Sums of squares for the gap of a 5-state chain with a matrix-product ground state

On an infinite chain with the states |0⟩, |1⟩, |2⟩, |3⟩, |4⟩, Ω has amplitudes ⋯A(s₁)A(s₂)⋯, where
A(0) = [[2,0,0], [0,2,0], [0,0,2]]
A(1) = [[0,0,2], [−1,0,0], [0,2,0]]
A(2) = [[0,0,1], [2,0,0], [0,2,0]]
A(3) = [[2,0,0], [0,−2,0], [0,0,1]]
A(4) = [[0,1,0], [0,0,1], [1,0,0]]
In H = Σhᵢ, each h = 3P₁ + P₂ + P₃ acts on 2 adjacent sites. The P's project on the spans of these vectors:
P₁: |03⟩ − |30⟩; |00⟩ − 3|24⟩ + |41⟩; |03⟩ − 2|14⟩ − |24⟩ − |33⟩ + |41⟩ + 3|42⟩; |00⟩ − 2|14⟩ − |24⟩ + |30⟩ + |33⟩ + |41⟩ − 3|42⟩; 2|00⟩ + |24⟩ − |30⟩ − 2|33⟩ − 3|41⟩
P₂: |01⟩ − |10⟩; |02⟩ − |20⟩; |10⟩ − |32⟩ − 2|44⟩; |01⟩ + |10⟩ − |20⟩ − |31⟩ − 2|32⟩ + 2|44⟩; |02⟩ + 2|13⟩ − 2|23⟩ − 2|32⟩; |01⟩ + |02⟩ + |10⟩ + |13⟩ + 2|20⟩ + 2|23⟩ − 5|31⟩ + |32⟩
P₃: |04⟩ − |40⟩; |04⟩ − |12⟩ − |21⟩ + |40⟩ − |43⟩; |04⟩ + |11⟩ − |21⟩ − 2|34⟩; |04⟩ + |11⟩ − |22⟩ + 2|43⟩; 2|04⟩ − 3|11⟩ + 4|12⟩ − 6|22⟩ − 2|34⟩ + 2|40⟩ − 2|43⟩
Bound the bulk gap Δ.

All bounds are rounded outwards (lower ones down, upper ones up). The percentage width comes from the printed bounds, as does the percentage after “at least”, which is rounded down.

The entries of A(s₁)A(s₂) give the 2-site states that occur in Ω:
(1,1): 4|00⟩ + 4|03⟩ + 2|14⟩ + |24⟩ + 4|30⟩ + 4|33⟩ − |41⟩ + 2|42⟩
(1,2): 2|04⟩ + 4|11⟩ + 4|12⟩ + 2|21⟩ + 2|22⟩ + 2|34⟩ + 2|40⟩ − 2|43⟩
(1,3): 4|01⟩ + 2|02⟩ + 4|10⟩ + 2|13⟩ + 2|20⟩ + |23⟩ + 4|31⟩ + 2|32⟩ + |44⟩
(2,1): −2|01⟩ + 4|02⟩ − 2|10⟩ − 2|13⟩ + 4|20⟩ + 4|23⟩ + 2|31⟩ − 4|32⟩ + |44⟩
(2,2): 4|00⟩ − 4|03⟩ − |14⟩ + 2|24⟩ − 4|30⟩ + 4|33⟩ + 2|41⟩ + 2|42⟩
(2,3): 2|04⟩ − 2|11⟩ − |12⟩ + 4|21⟩ + 2|22⟩ − 2|34⟩ + 2|40⟩ + |43⟩
(3,1): 2|04⟩ − 2|11⟩ + 4|12⟩ − 2|21⟩ + 4|22⟩ + |34⟩ + 2|40⟩ + 2|43⟩
(3,2): 4|01⟩ + 4|02⟩ + 4|10⟩ − 4|13⟩ + 4|20⟩ − 4|23⟩ + 2|31⟩ + 2|32⟩ + |44⟩
(3,3): 4|00⟩ + 2|03⟩ + 2|14⟩ + 2|24⟩ + 2|30⟩ + |33⟩ + 2|41⟩ + |42⟩
They span 9 of 25 dimensions. Products of length 2 span all 3×3 matrices and 3 sites have exactly 9 zero-energy states. So on any longer stretch those differ only by their end indices, and Ω is the infinite chain's only one.

The transfer map E(X) = ΣA(s)XA(s)ᵀ is [[8,1,5], [5,8,1], [1,8,5]] on X₁₁,X₂₂,X₃₃ and [[0,1,0], [2,2,1], [1,6,6]] on X₁₂,X₂₃,X₃₁ (likewise transposed). From (x − 14)(x² − 7x + 28)(x³ − 8x² + 4x + 11)² = 0 its top eigenvalue is λ = 14, with left eigenvector L = diag(46, 49, 31) and right R = diag(1, 1, 1). The next in modulus is 7.24, so the correlation length is 1.52.

One site has density matrix [[504,0,0,50,0], [0,357,118,0,0], [0,118,366,0,0], [50,0,0,411,0], [0,0,0,0,126]]/1764. A single mode Σₓe^(ikx)(Oₓ − ⟨O⟩)Ω is orthogonal to Ω, so Δ is at most its energy f/S, where f and S are the Fourier sums over all x of ⟨O₀†HOₓ⟩ and of the connected Cₓ = ⟨O₀†Oₓ⟩. Cₓ and S come from unrounded values. The 9 best distinct bounds from the |s⟩⟨t|, with k the best multiple of π/2 or π/3 for each O:
O | ⟨O⟩ | C₀, C₁, C₂ | f | k | S | Δ ≤
|1⟩⟨0| | 0 | 2/7, 17/294, 0.0262 | 0.3504 − 0.03273 cos k | 0 | 0.5122 | 0.621
|1⟩⟨2| | 59/882 | 0.203, −0.00755, −0.0132 | 0.257 − 0.0364 cos k | π/3 | 0.222 | 1.08
|1⟩⟨3| | 0 | 137/588, −19/6174, −0.0104 | 0.294 − 0.0802 cos k | π/3 | 0.253 | 1.01
|1⟩⟨4| | 0 | 1/14, −11/4116, −0.000249 | 0.0871 − 0.0166 cos k | 0 | 0.0639 | 1.11
|2⟩⟨0| | 0 | 2/7, 61/1029, 93/4802 | 0.3990 + 0.05646 cos k | 0 | 0.4821 | 0.945
|2⟩⟨1| | 59/882 | 0.198, −0.00755, −0.0132 | 0.295 − 0.0332 cos k | π/3 | 0.217 | 1.29
|2⟩⟨4| | 0 | 1/14, 25/1764, 0.00851 | 0.09992 − 0.005863 cos k | 0 | 0.1358 | 0.693
|3⟩⟨0| | 25/882 | 0.285, 0.0658, 0.0219 | 0.561 − 0.0851 cos k | 0 | 0.455 | 1.05
|3⟩⟨4| | 0 | 1/14, −55/6174, 1/588 | 0.140 − 0.0693 cos k | 0 | 0.0581 | 1.22
Optimizing a plane wave of one tensor B that replaces the A's on 1, 2, 3 sites (36, 180, 900 parameters, 6 s) gives Δ ≤ 0.119, 0.0992, 0.0954 at k = 0.

Lower bounds. Let εₘ be the least nonzero level of m consecutive terms with open ends. Terms more than 1 apart commute, so their products are ≥ 0, and ‖h‖ ≤ 3. Squaring the block and adding its translates, as Knabe did, then gives Δ ≥ (mεₘ − 3)/(m − 1), which no length below makes positive. More flexibly, a semidefinite program makes Σᵢⱼhᵢhⱼ/(m − |i − j|) − γΣhᵢ/m + Y⊗1 − 1⊗Y ≥ 0 on the block, where Y acts on the excited states of m − 1 terms, within each class of strings that they connect. Over all translates Y cancels and only distant products are missing, so H² ≥ γH and Δ ≥ γ.
m | largest matrix | εₘ ≥ | unknowns in Y | γ | seconds
2 | 42 | 0.1343 | 51 | fails (≈ −1.0) | 0.07
3 | 209 | 0.1127 | 2301 | 0.0252 | 6

What mattered at m = 3. Each version of that inequality is limited by a worst block state (uncertified), whose products at distance 0, 1, … add up to about the best γ, in units of its energy. With Y = 0 it has 23, 52, 25% of its energy on successive terms, whereas Y forces equal shares.
version | % of its energy in the leading parts of h | products by distance | γ
Y = 0 | P₁: 44, P₂: 29, P₃: 27 | 1.877, −2.586, 0.190 | none
no products beyond distance 1 | P₁: 39, P₂: 31, P₃: 30 | 1.778, −2.154 | none
full | P₂: 36, P₃: 35, P₁: 29 | 1.5723, −1.7039, 0.1569 | 0.0252
The best trial state puts 30, 38, 32% of its energy in P₁, P₂, P₃.

So 0.0252 ≤ Δ ≤ 0.0954, a width of 74% of the upper bound. The level ε₃ exceeds Δ by at least 18%. A ring of 6 sites has gap 0.0930 (uncertified).